Frustrating spins 5/2 and 7/2 on a butterfly

Sites 1, 3, 4 have spin s = 5/2; site 2 has spin s = 7/2. H = Σ J Sᵢ·Sⱼ over 5 bonds:
J = 3 on 2–3, 2–4
J = 1 on 1–2
J = x on 1–3, 1–4
As x rises from 0, bound the first point x* at which the ground state's total spin changes.

Bounds are rounded outwards (lower ones down, upper ones up), and the intercepts and slopes of the states' lines are rounded up. Percentages come from the printed bounds.

Write H = A + xB. For x ≤ 0, Lieb–Mattis applies to the sublattices {1,3,4} and {2}, of spins 3×5/2 = 15/2 and 7/2, so S = 4. Let E be the lowest energy with S = 4, and F that of the other 11 sectors. Certified diagonalization (<0.1 s) gives, at x = 0:
S | multiplets | energy ≥ | slope ⟨B⟩ ≤
0 | 5 | −52.751 | −11.499
1 | 15 | −57.612 | −8.840
2 | 22 | −61.483 | −2.962
3 | 26 | −65.786 | 3.968
4 | 27 | −70.402 | 11.962
5 | 25 | −59.676 | 11.514
6 | 21 | −46.423 | 11.239
7 | 15 | −30.516 | 11.166
The 4 sectors left out have energy ≥ −11.855.

Split B into solvable pieces, with S(…) summing spins:
  S₁·S(3,4) ≥ −(5/2)×(5 + 1) = −15
So B ≥ −15. By Weyl, F ≥ −65.786 − 15x while E's state at x = 0 gives E ≤ −70.401 + 11.962x, so x* ≥ 4.615/26.962 ≥ 0.171.

E and F are concave, so they lie above their chords and below their states' lines ⟨A⟩ + x⟨B⟩. The spin holds while one of E's lines is under F's chords, and has changed once one of F's lines is under E's chords. A coarse scan first finds the spin changed at x = 1, so start there.
x = 1: E ≥ −59.251 with line −68.249 + 9.001x, and F ≥ −68.251 (S = 1) with line −55.649 − 12.599x.
  −70.401 + 11.962x minus F's chord is −4.615 at 0 and 9.812 at 1, so x* ≥ 1×4.615/14.427 ≥ 0.31.
  −55.649 − 12.599x minus E's chord is 14.753 at 0 and −8.997 at 1, so x* ≤ 1×14.753/23.75 ≤ 0.63.
x = 0.5: E ≥ −64.532 with line −70.24 + 11.419x, and F ≥ −64.016 (S = 3) with line −65.481 + 2.931x.
  [0, 0.5] is safe: at worst, at 0.5, −64.530 < −64.016.
  −70.24 + 11.419x minus F's chord is −0.5145 at 0.5 and 9.43 at 1, so x* ≥ 0.5 + 0.5×0.5145/9.9445 ≥ 0.525.
  −65.481 + 2.931x minus E's chord is 0.5165 at 0.5 and −3.299 at 1, so x* ≤ 0.5 + 0.5×0.5165/3.8155 ≤ 0.568.
x = 0.6: E ≥ −63.4 with line −70.122 + 11.205x, and F ≥ −63.742 (S = 3) with line −65.264 + 2.538x.
  −70.122 + 11.205x minus F's chord is −0.5035 at 0.5 and 0.343 at 0.6, so x* ≥ 0.5 + 0.1×0.5035/0.8465 ≥ 0.5594.
  −65.264 + 2.538x minus E's chord is 0.537 at 0.5 and −0.3412 at 0.6, so x* ≤ 0.5 + 0.1×0.537/0.8782 ≤ 0.5612.

So 0.5594 ≤ x* ≤ 0.5612. The width is 0.32% of the lower end, and Weyl's bound reached 31% of that end. To first order in x, S = 3 would cross at (−65.786 + 70.402)/(11.962 − 3.968) ≈ 0.577. Classical spins start to cant near 0.600. Further diagonalization finds a ground state with S = 3 at x = 0.563; S = 1 at x = 1, 1.5, 2, 3, 5 and 10.